A particle in a polyiamond of 19 triangles

·· ▲A ▼B ▲C ▼D ▲E ··
▲F ▼G ▲H ▼I ·· ▼J ▲K
▼L ▲M ▼N ▲O ▼P ·· ··
▲Q ▼R ·· ▼S ·· ·· ··

These equilateral triangles of side 1 are joined along their common edges. Bound the lowest eigenvalue λ₁ of the continuum −∇² with hard walls. How much must be known about the higher levels?

Bounds are rounded outwards (lower ones down, upper ones up), and the tabulated levels μ are rounded down and Ritz values up. Gaps come from the printed bounds.

The area is 19√3/4, so Faber–Krahn gives λ₁ ≥ 2.208. Along the three lattice directions, chord lengths ℓ are at most (4, 3, 3) in N; (3, 3, 3) in A; (4, 3, 2) in C, D, H and M. Each chord costs at least π²/ℓ², |∇ψ|² is 2/3 of the three squared derivatives' sum, and no triangle, listed or not, has a smaller Σ1/ℓ² than the first, so λ₁ ≥ (2π²/3)(1/16 + 1/9 + 1/9) ≥ 1.873.

Crouzeix–Raviart functions are linear on each triangle and match only at edge midpoints. Their lowest level μ obeys μu = 16u − 4s, where s sums u over the other edges of an edge's two triangles. By Collatz–Wielandt, the largest s/u for any positive u on the 20 inner edges bounds μ from below:

edge | u | s | s/u ≤
AB | 19 | 39 + 21 = 60 | 3.158
AG | 39 | 19 + 40 + 65 = 124 | 3.180
BC | 21 | 19 + 18 + 29 = 66 | 3.143
CD | 18 | 21 + 29 + 7 = 57 | 3.167
CI | 29 | 21 + 18 + 53 = 92 | 3.173
DE | 7 | 18 + 3 = 21 | 3.000
EJ | 3 | 7 + 1 = 8 | 2.667
FG | 40 | 39 + 25 + 65 = 129 | 3.225
FL | 25 | 40 + 40 = 80 | 3.200
GH | 65 | 39 + 40 + 53 + 77 = 209 | 3.216
HI | 53 | 29 + 65 + 77 = 171 | 3.227
HN | 77 | 65 + 53 + 67 + 62 = 247 | 3.208
JK | 1 | 3 | 3.000
LM | 40 | 25 + 67 + 37 = 129 | 3.225
MN | 67 | 77 + 40 + 37 + 62 = 216 | 3.224
MR | 37 | 40 + 67 + 12 = 119 | 3.217
NO | 62 | 77 + 67 + 28 + 28 = 200 | 3.226
OP | 28 | 62 + 28 = 90 | 3.215
OS | 28 | 62 + 28 = 90 | 3.215
QR | 12 | 37 | 3.084

So μ ≥ 16 − 4×171/53 = 164/53, from HI. Liu's bound 1/λ₁ ≤ 1/μ + (0.1893h)² allows for what such functions miss on triangles of side h. With h = 1 it gives λ₁ ≥ 2.785. From above, take a continuous piecewise linear ψ with these values on the lattice with h = 1/2, where dots lie on the wall:

         ·   ·   ·   ·   ·
       ·   8   8   4   1   ·
     ·  12  15   9   ·   0   ·
   ·  13  19  13   ·   ·   0   ·
 ·   9  17  15   ·   ·   ·   ·   ·
   ·  10  12   7   2   ·
     ·   5   ·   2   ·
   ·   1   ·   ·   ·
 ·   ·   ·       ·

With Σψ² = 2216 and Σψψ′ = 4983 over neighbouring pairs, λ₁ ≤ 32(6648 − 4983)/(6648 + 4983) ≤ 4.581. On finer meshes, the same two methods give:

h | edges | μ | lower | upper | gap/upper | time
1/2 | 97 | 3.7009 | 3.582 | 4.577 | 22% | 10 ms
1/4 | 422 | 3.911 | 3.877 | 4.227 | 8.3% | 20 ms
1/8 | 1756 | 3.992 | 3.983 | 4.114 | 3.2% | 50 ms
1/16 | 7160 | 4.0248 | 4.022 | 4.074 | 1.3% | 0.4 s (also bounding λ₂ to λ₅)

The finest mesh also proves λ₂ ≥ ρ = 7.26. For a normalized trial state u of energy Λ < ρ and a field σ with div σ = −Λu, let η² = ∫|σ − ∇u|². Lehmann–Goerisch gives 1/λ₁ ≤ 1/Λ + ρη²/(Λ²(ρ − Λ)).

degree | triangles | η² | lower | upper Λ | gap/upper | time
2 | 76 | 0.089 | 3.91 | 4.112 | 4.9% | 20 ms
4 | 76 | 0.023 | 4.010 | 4.0621 | 1.3% | 20 ms
2 | 172, graded | 0.014 | 4.028 | 4.0605 | 0.80% | 20 ms
4 | 268, graded | 0.00011 | 4.04760 | 4.047858 | 0.0064% | 50 ms

Keep degree 4 without grading, whose lowest Ritz values are 4.063, 7.334, 10.81 and 12.15. With n states, ρ must bound level n + 1 and exceed the n-th of these.

n | source of ρ | ρ | λ₁ ≥ | gap/4.063
1 | two equal discs (Krahn–Szegő) | 4.41 | 3.79 | 6.7%
1 | h = 1/2 | 6.30 | 3.998 | 1.6%
1 | h = 1/4 | 6.96 | 4.007 | 1.4%
1 | h = 1/16 | 7.26 | 4.010 | 1.3%
2 | h = 1/16 | 10.6 | 4.024 | 0.96%
4 | h = 1/16 | 14.2 | 4.029 | 0.84%